Consistent marginals for a spin-1 Heisenberg strip with two sites and one square per cell

Each cell n ∈ ℤ has spins aₙ and bₙ of length 1 (ħ = 1), and

H = Σₙ [aₙ·bₙ + bₙ·aₙ₊₂ + aₙ·aₙ₊₁].

Bound the ground-state energy per cell, e, by requiring a cluster's density matrix to look translation invariant.

Gaps and percentages come from the printed, rounded numbers, unless stated otherwise.

On the consecutive sites b₁, a₂, b₂, a₃, b₃, a₄ (written b₁…a₄), sharing each term equally among its copies gives

K = (1/2) (a₂·b₂ + a₃·b₃ + b₁·a₃ + b₂·a₄ + a₂·a₃ + a₃·a₄),

whose translates add up to H. The lowest sectors of K begin at −3.435 for total spin 1 (36 multiplets), −3.909 for 2 (40) and −3.048 for 3 (29). So e ≥ −3.909 (bounds are verified and rounded outwards). Averaged over translations, the true state has the same reduced density matrix (marginal) on b₁…a₃ and b₂…a₄, and minimizing ⟨K⟩ under that condition raises the bound to −3.806. To see what matters, each row below requires one more operator to have the same mean on all its copies in the cluster. Each was picked for its gain and simplicity, from up to 13 tried at that step.

operator | copies' means in the previous optimal density matrix | e ≥ | part of the full gain so far | lost if only this row is dropped (from unrounded values)
aₙ·bₙ | −1.47, −1.26 | −3.893 | 16% | 81%
bₙ·aₙ₊₂ | −1.21, −1.54 | −3.823 | 83% | 81%
bₙ·aₙ₊₁ | 0.966, 0.934, 0.966 | −3.806 | 100% | 17%

The multipliers of these conditions add terms that cancel between translates. Rounded, they give the certificate

K′ = 0.1 a₂·b₂ + 0.9 a₃·b₃ + 0.9 b₁·a₃ + 0.1 b₂·a₄ + 0.5 a₂·a₃ + 0.5 a₃·a₄ + 0.3 b₁·a₂ − 0.6 b₂·a₃ + 0.3 b₃·a₄.

The lowest sectors of K′ begin at −3.619 for total spin 0, −3.726 for 1 and −3.810 for 2. So e ≥ −3.810. The last row's −3.806 uses the multipliers before rounding, in a separate certificate.

Matrix-product states of bond dimension χ give e ≤ −3.339 (χ = 2), −3.583 (χ = 4), −3.625 (χ = 8), −3.640 (χ = 16) and −3.645 (χ = 32). The best product state found has −3.000, so the correlation energy is about 0.645. The table's three lower bounds impose no condition, equal means for the terms of H, and equal marginals. The gap from the third to −3.645 is given relative to the correlation energy.

best cluster tried of each length | states | no condition | terms of H | marginals | gap | time
b₁…a₃ | 81 | −4.646 | −4.646 | −4.646 | 155% | 0.3 s
b₁…b₃ | 243 | −4.133 | −4 | −4 | 55% | 0.07 s
b₁…a₄ | 729 | −3.909 | −3.823 | −3.806 | 25% | 0.1 s
a₁…a₄ | 2187 | −3.988 | −3.814 | −3.806 | 25% | 0.5 s
a₁…b₄ | 6561 | −3.951 | −3.808 | −3.806 | 25% | 7 s

Hence −3.806 ≤ e ≤ −3.645. The lower bound comes from the marginals on a₁…b₄, by a separate certificate that is not printed. On a₁…b₄, operators outside H close 1% of the gap left at −3.808.

uncertified mean | optimum on 6 spins | on 8 | trial state
aₙ·bₙ | −1.345 | −1.345 | −1.276
bₙ·aₙ₊₂ | −1.345 | −1.345 | −1.276
aₙ·aₙ₊₁ | −1.116 | −1.116 | −1.094
bₙ·aₙ₊₁ | 0.961 | 0.961 | 0.942

The optimum has entropy 2.45 bits on b₁…a₄ but 2.81 on b₁…a₃, a drop that no translation-invariant state can have. On a₁…b₄ the drop is 2.2 bits.